Closed-form bounds for a C₂₁H₁₅ radical with four hexagons in the Hubbard model

The molecule is C₂₁H₁₅, with the SMILES [CH2]c1cc2cccc(-c3ccccc3)c2c2ccccc12. Its 21 carbons, numbered in that order, have one π orbital each, and the 24 bonds are 1–2–…–14, 15–16–…–21, 2–21, 4–15, 8–15, 9–14 and 16–21. The Hamiltonian is H = −t Σ hᵢⱼ + U Σ nᵢ↑nᵢ↓, where hᵢⱼ = Σσ (c†ᵢσ cⱼσ + h.c.) hops along a bond. Here t = 1 and U = 1, so energies are in units of t.

We bracket E₀, the lowest energy of this finite lattice model with 21 π electrons, from the bond graph and its spectrum. Working figures are rounded, while bounds come from interval arithmetic.

Bounds are rounded outwards (lower ones down, upper ones up), and working figures to the nearest. Gaps and percentages come from the printed bounds.

The graph is bipartite, with the 11 atoms 1, 3, 5, 7, 9, 11, 13, 15, 17, 19 and 21 on one sublattice and 10 on the other, so by Lieb's theorem the ground state has spin 1/2. Its adjacency matrix A has one zero eigenvalue, and the others are ±x, where y = x² solves y¹⁰ − 24y⁹ + 242y⁸ − … + 224 = 0. So x = 2.51486, 2.17115, 1.90808, 1.67377, 1.34928, 1.29200, 1 (twice), 0.81544 and 0.60377. Dropping the repulsion gives E₀ ≥ −2Σx ≥ −28.657.

At half filling the repulsion equals 0.5Σ(nᵢ − 1)². Give each atom all of its repulsion and half of each hop. Its d neighbours act as one orbital with hopping √d/2, so that star's lowest energy is 0.25 − √(0.0625 + d). With one of degree 1, 13 of degree 2 and seven of degree 3, E₀ ≥ −0.7808 − 13×1.1862 − 7×1.5000 = −26.7014.

Langer and Mattis's bound splits H − 5.25 by spin, into two copies of Tσ + 0.25Σsᵢ(nᵢσ − ½), where Tσ is one spin's hopping and sᵢ = 2nᵢ,−σ − 1 = ±1 is conserved. With s the diagonal matrix of those signs, each is at least −½tr√(A² + 0.0625 − 0.25(As + sA)). Changing sign on one sublattice reverses only the last term, so by concavity it can be dropped:
E₀ ≥ 5.25 − tr√(A² + 0.0625) ≈ 5.25 − 2(2.5273 + 2.1855 + 1.9244 + 1.6923 + 1.3722 + 1.3160 + 2×1.0308 + 0.8529 + 0.6535) − 0.25 = −24.1714, and the certified bound is E₀ ≥ −24.172.

For upper bounds, let the two spins fill the negative levels of −A with opposite staggered potentials ±Δ. At Δ = 0.05, with ω = √(x² + Δ²), each eigenvalue ±x contributes −x²/ω to the hopping energy and Δ/ω to the total staggered moment.

x | eigenvalues | ω | x²/ω | Δ/ω
2.51486 | 2 | 2.51536 | 2.51436 | 0.01988
2.17115 | 2 | 2.17173 | 2.17057 | 0.02302
1.90808 | 2 | 1.90873 | 1.90743 | 0.02620
1.67377 | 2 | 1.67452 | 1.67302 | 0.02986
1.34928 | 2 | 1.35021 | 1.34835 | 0.03703
1.29200 | 2 | 1.29297 | 1.29103 | 0.03867
1.00000 | 4 | 1.00125 | 0.99875 | 0.04994
0.81544 | 2 | 0.81697 | 0.81391 | 0.06120
0.60377 | 2 | 0.60584 | 0.60171 | 0.08253
0.00000 | 1 | 0.05000 | 0.00000 | 1.00000

The hopping energy is −28.63576, and the moment per atom is m = 0.087454. Each atom's double occupancy is (1 − mᵢ²)/4, and uneven moments only lower the total, so this spin-density wave's repulsion is at most 5.25(1 − m²) ≈ 5.20985, and E₀ ≤ −23.425. A self-consistent unrestricted determinant reaches −23.498, with |n↑ − n↓| = 0.57 (1), 0.32 (3), 0.08 (5, 7, 15), 0.07 (2), 0.03 (4, 21), 0.02 (6, 8, 16, 17, 19, 20), 0.01 (18), 0.004 (10, 12, 14), 0.003 (9) and 0.001 (11, 13) on the atoms in brackets.

A product of singlets puts the six-electron ground state on the hexagons {4, 5, 6, 7, 8, 15}, {9, 10, 11, 12, 13, 14} and {16, 17, 18, 19, 20, 21} (at most −6.6011 each) and the two-electron one on 2–3 (0.5 − √4.25 = −1.5616), and leaves one electron on atom 1. The other five bonds average to zero, so E₀ ≤ −21.364.

With the unrestricted determinant, −24.172 ≤ E₀ ≤ −23.498, a gap of 2.9% of that state's binding energy from separate atoms. Redoing the closed-form constructions at other U gives:

U | E₀ ≥ | ≤ spin-density wave | ≤ product of singlets | gap to the best of these
0.5 | −26.288 | −26.037 | −23.591 | 0.96%
2 | −20.625 | −18.268 | −17.464 | 13%
4 | −15.602 | −11.025 | −11.834 | 32%
8 | −10.105 | −5.861 | −6.616 | 53%
16 | −5.686 | −2.982 | −3.427 | 66%